39 particles with the Coulomb repulsion 1/r in a periodic 3D cell

39 identical classical particles lie in a periodic cell of volume 39, which is a cube. They and their images interact by v(r) = 1/r, in a uniform neutralizing background. Enclose e₀, the least value of the energy per particle e.

Bounds are rounded outwards (lower ones down, upper ones up) after allowing for numerical error, which can move even a round value. Gaps come from the printed bounds.

The edges are 3.391, 3.391, 3.391, and the wave exp(2πik·x) with indices (n₁ n₂ n₃) has k² = q/11.5, where q = n₁² + n₂² + n₃². Take Ewald's split v = s + w with s = erfc(√π r)/r, and let a hat denote the Fourier transform. Then e = b + ½ Σ s(r) + ½ Σ m ŵ(k). The first sum is over a particle's partners and images, averaged over particles, and the second over k ≠ 0, with m = |Σ exp(2πik·x)|²/1521. The constant is b = [−ŝ(0) − w(0)]/2 = −1.5. Both sums are nonnegative, so e₀ ≥ −1.5001.

A Bravais lattice fits if its reciprocal basis has integer indices with determinant ±39. The best found are:
basis | q | first three r (partners) | ½ Σ s | ½ Σ m ŵ | e, at most
(3 −2 0) (0 2 −3) (2 1 3) | 13, 13, 14 | 1.003 (2), 1.076 (2), 1.12 (2) | 0.0299 | 0.0328 | −1.4373
(3 −1 1) (2 −1 −3) (1 3 −2) | 11, 14, 14 | 1.021 (2), 1.065 (2), 1.107 (2) | 0.0298 | 0.0342 | −1.4360
(1 −3 −1) (0 2 −3) (3 2 0) | 11, 13, 13 | 1.007 (4), 1.076 (2), 1.224 (2) | 0.03334 | 0.03729 | −1.4293
(1 −1 −3) (3 −2 0) (2 3 0) | 11, 13, 13 | 0.945 (2), 1.036 (2), 1.13 (2) | 0.03624 | 0.03933 | −1.4244
The best of 304 numerical descents is lower by 0.0026. A particle's nearest partners average 0.051 at 0.93, 0.31 at 0.99, 0.31 at 1.04, 0.62 at 1.06, 1.23 at 1.08 and 6.46 at 1.10–1.15, and its verified energy gives e₀ ≤ −1.4399.

Following Delsarte and Yudin, move a function g(x) = Σ g_k cos(2πk·x)/39 from the first sum to the second. Both stay nonnegative if g lies below s summed over images and g_k ≥ −ŵ(k), and the bound rises by [g₀ − g(0)]/2. Linear programs find g, and Taylor bounds on boxes prove the inequality. Gaps are relative to the 0.0601 between b and the upper bound. Unused waves have g_k = 0, so their ½ Σ m ŵ is dropped, which is listed for the best trial on the same scale. The relaxed (dual) optimum can give an unused wave an impossible m ≤ −0.002, and the first with k² < 5.5 is named.
q up to | waves | lower bound | gap | dropped | violated | seconds
4 | 32 | −1.4966 | 94% | 53% | m(2 1 0) = −0.35 | 0.2
8 | 92 | −1.4818 | 70% | 52% | m(2 2 1) = −0.21 | 0.4
14 | 250 | −1.4621 | 37% | 7.9% | m(3 3 1) = −0.058 | 0.6
27 | 618 | −1.4471 | 12% | under 0.1% | m(4 3 2) = −0.060 | 1.2
42 | 1188 | −1.4463 | 11% | under 0.1% | m(6 3 0) = −0.0040 | 4.5
56 | 1790 | −1.4463 | 11% | under 0.1% | m(7 2 2) = −0.0061 | 6.8
So −1.4463 ≤ e₀ ≤ −1.4399.

Some waves of the best certificate, with m averaged over those related by symmetry (uncertified; 0 means zero within the solvers' tolerance):
indices | number | q | k | ŵ | ŵ + g_k | m, relaxed | m, trial
(1 0 0) | 6 | 1 | 0.295 | 2.79 | 2.81 | 0 | 9×10⁻⁸
(1 1 0) | 12 | 2 | 0.417 | 1.06 | 1.07 | 0 | 8×10⁻⁶
(1 1 1) | 8 | 3 | 0.511 | 0.538 | 0.536 | 0 | 5×10⁻⁵
(2 1 0) | 24 | 5 | 0.659 | 0.187 | 0.173 | 0 | 5×10⁻⁵
(2 1 1) | 24 | 6 | 0.722 | 0.118 | 0.102 | 0 | 0.0001
(2 2 0) | 12 | 8 | 0.834 | 0.0514 | 0.0352 | 0 | 0.00034
(2 2 1) | 24 | 9 | 0.885 | 0.0348 | 0.0198 | 0 | 0.0002
(3 0 0) | 6 | 9 | 0.885 | 0.0348 | 0.0201 | 0 | 0.0016
(3 1 0) | 24 | 10 | 0.932 | 0.0238 | 0.0105 | 0 | 0.0026
(3 1 1) | 24 | 11 | 0.978 | 0.0165 | 0.0050 | 0 | 0.0049
(2 2 2) | 8 | 12 | 1.021 | 0.0115 | 0.0021 | 0 | 0.16
(3 2 0) | 24 | 13 | 1.063 | 0.00808 | 0.00049 | 0 | 0.0094
(3 2 1) | 48 | 14 | 1.103 | 0.00571 | 0 | 0.16 | 0.12
(4 0 0) | 6 | 16 | 1.180 | 0.00289 | 0 | 0.23 | 0.013
(3 2 2) | 24 | 17 | 1.216 | 0.00207 | 0 | 0.065 | 0.020
(4 1 0) | 24 | 17 | 1.216 | 0.00207 | 0 | 0.087 | 0.019
(3 3 0) | 12 | 18 | 1.251 | 0.00149 | 0 | 0.084 | 0.0029
(4 1 1) | 24 | 18 | 1.251 | 0.00149 | 0.00021 | 0 | 0.19
(3 3 1) | 24 | 19 | 1.285 | 0.00107 | 0.00032 | 0 | 0.0053
(4 2 0) | 24 | 20 | 1.319 | 0.000776 | 0.00029 | 0 | 0.0058
Over all waves, and from unrounded values, the trial's ½ Σ (ŵ + g_k) m is 60% of the gap, with 21% from (2 2 2), and its pairs' s − g is the rest.

The infinite bcc crystal has e = −1.4442. That lies within the enclosure, so no frustration is proved.